How low can the lattice energy of rigid-ion Ti₂P₂S be, over all crystal structures?

Ions are modelled as classical hard spheres with central point charges: Ti⁴⁺ of radius 0.6 Å, P³⁻ of radius 2.1 Å and S²⁻ of radius 1.85 Å. Two ions that don't overlap have the energy Z_i Z_j/r, with r in Å, so the unit is e²/(4πε₀ Å), about 14.4 eV. The radii only define a model, which needn't reproduce a real compound. Bound E₀, the infimum of the Ewald energy per formula unit over all periodic arrangements with the composition Ti₂P₂S, at any density and with any cell.

Bounds are rounded outwards (lower ones down, upper ones up). Gaps come from the printed bounds.

Onsager spreads each charge over its ion's surface. By Newton's theorem no pair energy changes, and the total with the self-energies Z²/(2R) is a nonnegative field energy. So E₀ ≥ −(32/0.6 + 18/2.1 + 4/1.85)/2 ≈ −(53.3333 + 8.5714 + 2.1622)/2 ≥ −32.1. Shells of like sign may overlap, since that only lowers their repulsion. So the cations' shells can grow by δ if the anions' shrink by δ. The best δ solves 32/(0.6 + δ)² = 18/(2.1 − δ)² + 4/(1.85 − δ)², and δ = 0.84 gives E₀ ≥ −(32/1.44 + 18/1.26 + 4/1.01)/2 ≈ −(22.2222 + 14.2857 + 3.9604)/2 ≥ −20.24.

The contact distances are Ti–Ti 1.2, Ti–P 2.7, Ti–S 2.45, P–P 4.2, P–S 3.95, S–S 3.7, and the radius ratios are 0.29 and 0.32. Each structure type (or its antitype) below has its free parameters tuned within a range and is shrunk until ions touch. Only the nearest shells are listed.
type | P around Ti | S around Ti | touching, to 0.5% | volume (Å³) | E, at most
La₂O₂S (c/a = 2) | 3 at 2.75, 1 at 3.62 | 3 at 3.83, 3 at 6.07 | P–P | 181 | −14.99
The first is P-3m1 with a = 4.708 and c/a = 2, Ti at (1/3, 2/3, 0.286), P at (1/3, 2/3, 0.67), S at (0, 0, 0).
The La₂O₂S type lies 5.25 above the better smearing bound. No shells overlap in it, so all of that is field energy.

More generally, replace each pair energy by a smooth h_ij(r) that is no larger beyond contact. If the matrix of Fourier transforms ĥ_ij(k) is positive semidefinite, the sum of h over all pairs and self-pairs is a sum of squares over k, so E₀ ≥ −[2h_TiTi(0) + 2h_PP(0) + h_SS(0)]/2. A semidefinite program takes h_ij as a Gaussian-smoothed pair energy plus a polynomial in r² times a Gaussian, and interval arithmetic verifies it. Its dual is the relaxed optimum, a set of neighbour shells (uncertified, and counted only above 0.02 neighbours) that no crystal need have. Gaps are relative to the best lattice energy found.
method | P touching Ti | S touching Ti | h_TiTi(0), h_PP(0), h_SS(0) | lower bound | gap | seconds (per Gaussian width)
ionic radii | – | – | 26.667, 4.286, 2.162 | −32.1 | 114% | –
shifted radii | – | – | 11.111, 7.143, 3.960 | −20.24 | 35% | –
degree 3 | 4.2 | 1.52 | 8.115, 7.186, 3.968 | −17.29 | 15% | 1.6
degree 7 | 3.7 | 1.37 | 7.985, 6.884, 3.792 | −16.77 | 12% | 2.1
degree 15 | 3.64 | 1.36 | 7.992, 6.847, 3.768 | −16.73 | 12% | 3.6
degree 23 | 3.64 | 1.36 | 7.992, 6.846, 3.767 | −16.73 | 12% | 7.1
So −16.73 ≤ E₀ ≤ −14.99.

nearest shells | relaxed optimum | La₂O₂S type
Ti around Ti | 10.7 at 4.54, 3.65 at 5.53 | 6 at 4.71, 3 at 4.86
P around Ti | 3.64 at 2.70, 11.6 at 5.23 | 3 at 2.75, 1 at 3.62
S around Ti | 1.36 at 2.45, 4.73 at 4.97 | 3 at 3.83, 3 at 6.07
P around P | 8.65 at 4.20, 10.3 at 6.31 | 3 at 4.20, 6 at 4.71
S around P | 5.16 at 3.95, 0.71 at 6.04 | 3 at 4.13, 3 at 6.26
S around S | 0.15 at 3.70, 8.12 at 5.77 | 6 at 4.71, 6 at 8.16
Without the hard cores between like charges, the bound falls to −18.08, and the optimum has P–P pairs at 3.32, P–S pairs at 2.96 and S–S pairs at 2.61.